The anatomy of a DQG certificate for triplet PH at 2.4 Å, (6e, 5o)

The bond is stretched from 1.44 to 2.4 Å. H is the Coulomb Hamiltonian of 6 electrons in the 5 natural orbitals of a ³A₂ CASSCF/cc-pVTZ solution, with 5 inner orbitals (3 a₁, 1 b₁, 1 b₂) kept full. This finite model is defined by its integrals in double precision, and its lower bounds say nothing about the continuum.

Orbitals (C2v labels; main atomic weights):
1 (a₁): P 3sσ
2 (a₁): σ; H 1s 51%, P 3p 49%
3 (b₁), 4 (b₂): P 3pπ
5 (a₁): σ*; P 3p 50%, H 1s 49%

The determinant Φ with occupations |22110⟩ and unpaired spins up lies at −341.1664 hartree. E is H's lowest triplet eigenvalue, in millihartree (mEh) from there, and −E will be called the correlation energy. Which spin and symmetry blocks of the D, Q and G conditions carry the lower bound, and which squares hold its slack?

Energy bounds are rounded outwards (lower ones down, upper ones up). The gaps and percentages that follow come from the printed numbers, except the channels' shares in Φ and Ψ, which are rounded to add up to 100%.

⟨H⟩ is linear in the one- and two-electron density matrices (the moments), so its minimum under conditions that every state obeys is a lower bound, here certified in interval arithmetic. The minimizing moments are called the optimum. With annihilators a, occupations n = a†a and their total N, ⟨B†B⟩ ≥ 0 for any linear combination B of monomials aa (D), a†a† (Q) or a†a (G). For aaa (T1) or a†aa (T2), the three-electron terms cancel in ⟨B†B + BB†⟩ ≥ 0. T2′ is ⟨B†B + CC†⟩ ≥ 0, where C is of type a†aa and B adds single annihilators to it. The moments are averaged over the triplet (Φ's and Ψ's below, too), and obey the sum rules ⟨S²⟩ = 2 and ⟨X(N − 6)⟩ = 0 for X = 1 or a†a. So the 6 electrons form 5 singlet and 10 triplet pairs, and the 4 holes 2 and 4. The singlet operators are P(p,q) = (a_p↑a_q↓ + a_q↑a_p↓)/√2, P(p,p) = a_p↑a_p↓ and C(p,q) = (a†_p↑a_q↑ + a†_p↓a_q↓)/√2, and the triplets are represented by R(p,q) = a_p↑a_q↑ and M(p,q) = a†_p↑a_q↓. Each condition thus splits into a singlet and a triplet channel, which are matrices with a row for each operator.

Full CI (12 ³A₂ functions) gives a state Ψ with the leading weights |22110⟩ 0.7900, |20112⟩ 0.1257, |21111⟩ 0.0830, |02112⟩ 0.0005, |12111⟩ 0.0003, |11112⟩ 0.0002 and occupations 1.998, 1.665, 1.000, 1.000, 0.337. Ψ proves E ≤ −69.3772 and is numerically exact, so a lower bound's gap to that is its own slack. DQG gives E ≥ −74.39 in 0.02 s, a gap of 5.0128 mEh, or 7.2% of the correlation energy.

The multipliers found write H − L = Σ w B†B, with L the bound and w ≥ 0 in mEh, up to the sum rules and the spin average. So in Φ the squares add up to −L = 74.39 mEh. These are the largest, with the leading terms of each normalized B (all such details are uncertified).
block | terms of B that annihilate Φ | its other terms | w | ⟨B†B⟩ in Φ | product
G singlet A₁ | 0.59 C(2,5) + 0.32 C(1,5) − 0.31 C(5,5) + … | 0.36 C(3,3) + 0.36 C(4,4) − 0.31 C(2,2) + 0.26 C(5,2) + … | 294 | 0.066 | 19.4
G triplet A₁ | 0.73 M(1,2) − 0.52 M(1,5) + 0.37 M(2,5) + … | −0.13 M(5,2) − 0.06 M(3,3) − 0.06 M(4,4) + … | 553 | 0.022 | 12.2
G triplet A₁ | 0.77 M(2,5) − 0.45 M(1,2) − 0.27 M(1,1) + … | −0.29 M(5,2) − 0.10 M(3,3) − 0.10 M(4,4) | 115 | 0.098 | 11.3
Q singlet A₁ | 0.67 P†(2,5) − 0.57 P†(1,5) − 0.38 P†(2,2) + … | −0.16 P†(5,5) | 289 | 0.026 | 7.51
That is 68% of the sum.

In Ψ they add up to the gap, and the bound would be exact if every B annihilated Ψ. These are the largest there.
block | terms of B that annihilate Φ | its other terms | w | ⟨B†B⟩ in Ψ | product
G triplet A₁ | 0.73 M(1,2) − 0.52 M(1,5) + 0.37 M(2,5) + … | −0.13 M(5,2) − 0.06 M(3,3) − 0.06 M(4,4) + … | 553 | 0.0021 | 1.16
G triplet A₁ | 0.77 M(2,5) − 0.45 M(1,2) − 0.27 M(1,1) + … | −0.29 M(5,2) − 0.10 M(3,3) − 0.10 M(4,4) | 115 | 0.0099 | 1.14
G singlet B₁ | 0.86 C(3,5) − 0.27 C(2,3) + … | 0.41 C(3,2) − 0.13 C(5,3) + … | 14.0 | 0.027 | 0.378
G singlet B₂ | 0.86 C(4,5) − 0.27 C(2,4) + … | 0.41 C(4,2) − 0.13 C(5,4) + … | 14.0 | 0.027 | 0.378
That is 61% of the sum.

Each channel's share of those two sums, over all its squares before rounding, and the bound without it:
channel | rows | in Φ | in Ψ | E ≥ without it | factor on the gap
D singlet | 15 | 10% | 15% | −74.68 | ×1.06
D triplet | 10 | < 1% | < 1% | −74.39 | ×1.00
Q singlet | 15 | 24% | 13% | −111.4 | ×8.38
Q triplet | 10 | < 1% | < 1% | −74.39 | ×1.00
G singlet | 25 | 30% | 19% | −77.27 | ×1.57
G triplet | 25 | 36% | 53% | −77.71 | ×1.66

Without the Q singlet, the optimum violates Q, for example on orbitals 1 [P 3sσ] and 3 [P 3pπ]. Take B₁ = a†₁↑a†₁↓ and B₂ = a†₃↑a†₃↓.
rounded mean of | Ψ | optimum
B₁†B₁ = (1−n₁↑)(1−n₁↓) = 1 − n₁↑ − n₁↓ + n₁↑n₁↓ | 0.001 | 0.034
B₂†B₂ = (1−n₃↑)(1−n₃↓) = 1 − n₃↑ − n₃↓ + n₃↑n₃↓ | 0.000 | −0.001
B₁†B₂ = a₁↓a₁↑a†₃↑a†₃↓ = a†₃↑a†₃↓a₁↓a₁↑ | 0.000 | −0.121
The last column's −0.001 for B₂ is already impossible, and the cross term makes it worse. For B = B₁ + B₂, ⟨B†B⟩ = 0.034 − 0.001 − 2×0.121 = −0.209, against 0.001 in Ψ.

Without the G triplet, the optimum violates G, for example on orbitals 2 [σ], 3 [P 3pπ] and 5 [σ*]. Take B₁ = a†₅↑a₂↓, B₂ = a†₃↑a₃↓ and B₃ = a†₂↑a₅↓.
rounded mean of | Ψ | optimum
B₁†B₁ = n₂↓(1−n₅↑) = n₂↓ − n₂↓n₅↑ | 0.818 | 0.844
B₂†B₂ = (1−n₃↑)n₃↓ = n₃↓ − n₃↑n₃↓ | 0.500 | 0.499
B₃†B₃ = (1−n₂↑)n₅↓ = n₅↓ − n₂↑n₅↓ | 0.154 | 0.154
B₁†B₂ = a†₂↓a₅↑a†₃↑a₃↓ = −a†₂↓a†₃↑a₅↑a₃↓ | 0.119 | 0.119
B₁†B₃ = a†₂↓a₅↑a†₂↑a₅↓ = −a†₂↑a†₂↓a₅↓a₅↑ | 0.315 | 0.361
B₂†B₃ = a†₃↓a₃↑a†₂↑a₅↓ = −a†₂↑a†₃↓a₅↓a₃↑ | 0.119 | 0.119
For B = 2B₁ + B₂ − 5B₃, the last column gives ⟨B†B⟩ = 4×0.844 + 0.499 + 25×0.154 + 4×0.119 − 20×0.361 − 10×0.119 = −0.209, against 0.608 in Ψ.

Without the D singlet, the optimum violates D, for example on orbitals 2 [σ], 3 [P 3pπ] and 5 [σ*]. Take B₁ = a₂↓a₂↑, B₂ = a₅↓a₅↑ and B₃ = a₃↓a₃↑.
rounded mean of | Ψ | optimum
B₁†B₁ = n₂↑n₂↓ | 0.7909 | 0.8090
B₂†B₂ = n₅↑n₅↓ | 0.1265 | 0.1601
B₃†B₃ = n₃↑n₃↓ | 0.0000 | 0.0040
B₁†B₂ = a†₂↑a†₂↓a₅↓a₅↑ | −0.3152 | −0.3466
B₁†B₃ = a†₂↑a†₂↓a₃↓a₃↑ | 0.0000 | 0.0076
B₂†B₃ = a†₅↑a†₅↓a₃↓a₃↑ | 0.0000 | −0.0140
For B = B₁ + 3B₂ + 5B₃, the last column gives ⟨B†B⟩ = 0.8090 + 9×0.1601 + 25×0.0040 − 6×0.3466 + 10×0.0076 − 30×0.0140 = −0.0737, against 0.0382 in Ψ.

Dropping a single symmetry block of G gives these lower bounds, and factors on the gap.
symmetry | rows | singlet | triplet
A₁ | 11 | −76.46 (×1.41) | −77.71 (×1.66)
A₂ | 2 | −74.40 (×1.00) | −74.39 (×1.00)
B₁ | 6 | −74.39 (×1.00) | −74.39 (×1.00)
B₂ | 6 | −74.39 (×1.00) | −74.39 (×1.00)

Adding three-index channels to DQG, one at a time:
added | rows | E ≥ | gap closed | seconds
T1 doublet | 40 | −69.778 | 92% | 0.03
T1 quartet | 10 | −74.39 | 0% | 0.03
T2′ doublet | 130 | −69.3848 | 99.8% | 0.07
T2′ quartet | 50 | −71.92 | 49% | 0.03
all four | 230 | −69.3846 | 99.9% | 0.1